The spin of six strongly repelling electrons on a seven-site cluster with 18 bonds

The seven sites have one orbital each, and the 18 bonds are 1–2–…–7, 1–3, 1–4, 1–6, 1–7, 2–4, 2–5, 2–6, 2–7, 3–5, 4–6, 4–7 and 5–7. The Hamiltonian is H = −t Σ hᵢⱼ + U Σ nᵢ↑nᵢ↓, where hᵢⱼ = Σσ (c†ᵢσ cⱼσ + h.c.) hops along a bond. Here t = 1, so energies are in units of t.

This finite Hubbard model holds six electrons, and E(S) is its lowest energy with total spin S. Which spin does the ground state have at large U, and from which U on can that be proved?

Each U that suffices for the proof is rounded up, as are bounds marked ≤. Ratios come from the printed numbers.

The one-electron levels are −5.20704, −0.37751, 0, 1 (twice), 1.39243 and 2.19211. The fully polarized state fills the lowest six, for an energy of −2.1921 at any U. There is one hole, and the product of the matrix elements −t is negative around the loop through sites 1, 2 and 3, so Nagaoka's sign condition fails. Let T be the hopping, P project on states with no doubly occupied site, and Q = 1 − P. At U = ∞ only PTP is left.

S | multiplets in P | in Q | lowest of T | lowest of PTP
0 | 35 | 455 | −11.1691 | −2.9673
1 | 63 | 525 | −10.1691 | −2.9193
2 | 35 | 105 | −8.7916 | −2.8579
3 | 7 | 0 | −2.1921 | −2.1921

The singlet wins at U = ∞, and since that state feels no repulsion, its energy E* ≈ −2.9673 is an upper bound at every U. For another spin, let γ be the height of PTP above E*, and κ the depth of T below E*, so that Q(H − E*)Q ≥ U − κ. With B = QTP, the Schur complement shows that this spin lies above E* once U > κ + ‖B(PTP − E*)⁻¹B†‖, and more crudely once U > κ + ‖B‖²/γ. For S = 1 the crude value is about 7.2018 + 28.00/0.0480. Keeping all of QHQ gives the exact U at which the spin passes E*. Each value is rounded up and verified (0.2 s in all), and covers every larger U. S = 3 has no states in Q, and stays above E*.

S | κ | γ | ‖B‖² | U that suffices: crude | with the resolvent | with all of QHQ
1 | 7.2018 | 0.0480 | 28.00 | 591 | 583 | 574
2 | 5.8243 | 0.1094 | 20.00 | 189 | 184 | 178

So the ground state is a singlet for every U ≥ 574. The crude test asks for 1.03 times that, and the resolvent for 1.02 times. The singlet's own energy is lower at finite U, and an upper bound found at one U holds for all smaller U. Using it in place of E* extends the proof a step at a time.

from U | E(0) ≤ | first other spin to reach it | proved down to U
574 | −3.0198 | 1 | 274
274 | −3.0770 | 1 | 174
174 | −3.1395 | 1 | 125
125 | −3.2062 | 1 | 94.9
94.9 | −3.2807 | 1 | 75
75 | −3.3621 | 1 | 61
61 | −3.4502 | 1 | 50.6
50.6 | −3.5460 | 1 | 42.5

Together these prove S = 0 for all U ≥ 42.5, where we stop. Uncertified values of E(S) − E*, for the spins that depend on U, are:

U | S = 0 | S = 1 | S = 2
10 | −2.410 | −2.172 | −1.738
20 | −1.372 | −1.211 | −0.846
50 | −0.585 | −0.488 | −0.276
100 | −0.298 | −0.224 | −0.084
200 | −0.150 | −0.089 | 0.013
500 | −0.060 | −0.007 | 0.071
1000 | −0.030 | 0.020 | 0.090

Other electron numbers N < 7 go the same way.

N | E* | other S | κ | γ | ‖B‖² | U with the resolvent | with all of QHQ
2 | −8.6433 (S = 0) | 1 | −3.0588 | 3.0588 | 0.00 | 0 | 0
3 | −8.1133 (S = 1/2) | 3/2 | −2.5288 | 2.5288 | 0.00 | 0 | 0
4 | −7.1091 (S = 1) | 0 | 4.0600 | 0.1053 | 28.79 | 273 | 264
4 | the same | 2 | −2.5246 | 2.5246 | 0.00 | 0 | 0
5 | −5.1988 (S = 1/2) | 3/2 | 4.5928 | 0.0790 | 24.00 | 302 | 295
5 | the same | 5/2 | −1.6143 | 1.6143 | 0.00 | 0 | 0